The one-dimensional soft-Coulomb model of [He–He–H]³⁺

Two electrons on a continuous line repel by w(r) = 1/√(r² + 1), in atomic units. Fixed nuclei of charges 2, 2 and 1 at x = −3.5, 0.5 and 3.5 attract each with v(x) = −2/√((x + 3.5)² + 1) − 2/√((x − 0.5)² + 1) − 1/√((x − 3.5)² + 1). E is the lowest singlet, and E′ the second singlet. Nuclear repulsion is not included.

Bounds, including those on v and orbital energies, are rounded outwards (lower ones down, upper ones up). Gaps come from the printed numbers.

Cutting the line at ±10 with Neumann conditions can only lower E, and v ≥ −0.568 outside. With one or two electrons out there, their repulsion dropped and the rest bounded as below, the energy is at least −2.338 − 0.568 = −2.906 or −2 × 0.568 = −1.136. So a lower bound for |x| < 10 holds on the whole line, up to −2.906.

At the nuclei, v(−3.5) = −2 − 2/√17 − 1/√50 = −2.626, v(0.5) = −2/√17 − 2 − 1/√10 = −2.801 and v(3.5) = −2/√50 − 2/√10 − 1 = −1.915. Inside the cuts, orbitals 1 to 4 have energies of at least −2.338, −2.142, −1.735, −1.474. Dropping w gives E ≥ −2 × 2.338 = −4.676.

A preliminary trial state gives E ≤ −4.21. Bazley's inequality w ≥ P[P(w + c)⁻¹P]⁻¹P − c holds for any projection P and shift c > 0. If P keeps the orbital products with energy under the cutoff −4.21 + c, all others stay at or above −4.21, and a finite matrix gives the bound. For the orbitals (1,1) alone, ⟨w⟩ ≈ 0.685 would become 1/1.443 − 0.1 ≈ 0.593 at c = 0.1. The cutoff −4.11 keeps (1,1), (1,2) and (2,2), where 1/(w + 0.1) ≈ [[1.443, −0.387, −0.210], [−0.387, 2.313, 0.500], [−0.210, 0.500, 1.575]]. From unrounded entries and orbital energies, H becomes [[−4.044, 0.109, 0.063], [0.109, −4.099, −0.138], [0.063, −0.138, −3.695]], which gives −4.226. The final trial state's main configurations in the first eight orbitals have these uncertified weights.
orbitals | energy | in that matrix's lowest state | in the final trial state
(1,2) | −2.338 − 2.142 = −4.480 | 0.6091 | 0.5948
(1,1) | −2 × 2.338 = −4.676 | 0.3180 | 0.3065
(2,2) | −2 × 2.142 = −4.284 | 0.0729 | 0.0695
(1,3) | −2.338 − 1.735 = −4.073 | left out | 0.0220
(2,3) | −2.142 − 1.735 = −3.877 | left out | 0.0042
(1,4) | −2.338 − 1.474 = −3.812 | left out | 0.0022
(2,4) | −2.142 − 1.474 = −3.616 | left out | 0.0002
all others | – | under 0.0005 | 0.0006

Rayleigh–Ritz with walls at ±10 gives upper bounds, and gaps are relative to w's effect, 0.456.
c | cutoff | Neumann states | lower | upper | gap | time
0.1 | −4.11 | 3 | −4.226 | −4.197 | 6.4% | 20 ms
0.7 | −3.51 | 8 | −4.22012 | −4.21932 | 0.18% | 20 ms
1.5 | −2.71 | 20 | −4.219957 | −4.219861 | 0.021% | 20 ms
3 | −1.21 | 63 | −4.219932 | −4.219913 | 0.0042% | 30 ms
So −4.219932 ≤ E ≤ −4.219913. Removing one electron leaves [He–He–H]⁴⁺ in [−2.33788, −2.33787], costing 1.882033 to 1.882062.

The same method encloses the other state.
state | bound without w (inside the cuts) | main orbitals and weight | lower | upper | minus E
second singlet | −4.480 | (1,1), 63% | −3.9435658 | −3.9435591 | [0.2763472, 0.2763729]

Moving the three nuclei gives:
spacings | nuclear repulsion | that plus E | E′ − E
3, 2 | 2w(2) + 4w(3) + 2w(5) = 2.5516 | [−2.20595, −2.20594] | [0.32202, 0.32204]
3.5, 2.5 | 2w(2.5) + 4w(3.5) + 2w(6) = 2.1705 | [−2.27462, −2.27461] | [0.27086, 0.27088]
4, 3 | 2w(3) + 4w(4) + 2w(7) = 1.8854407 | [−2.334492, −2.334472] | [0.2763472, 0.2763729]
4.5, 3.5 | 2w(3.5) + 4w(4.5) + 2w(8) = 1.6652 | [−2.39203, −2.39202] | [0.31287, 0.31290]
5.5, 4.5 | 2w(4.5) + 4w(5.5) + 2w(10) = 1.3484 | [−2.49000, −2.48999] | [0.39750, 0.39753]
The total falls at each step outwards.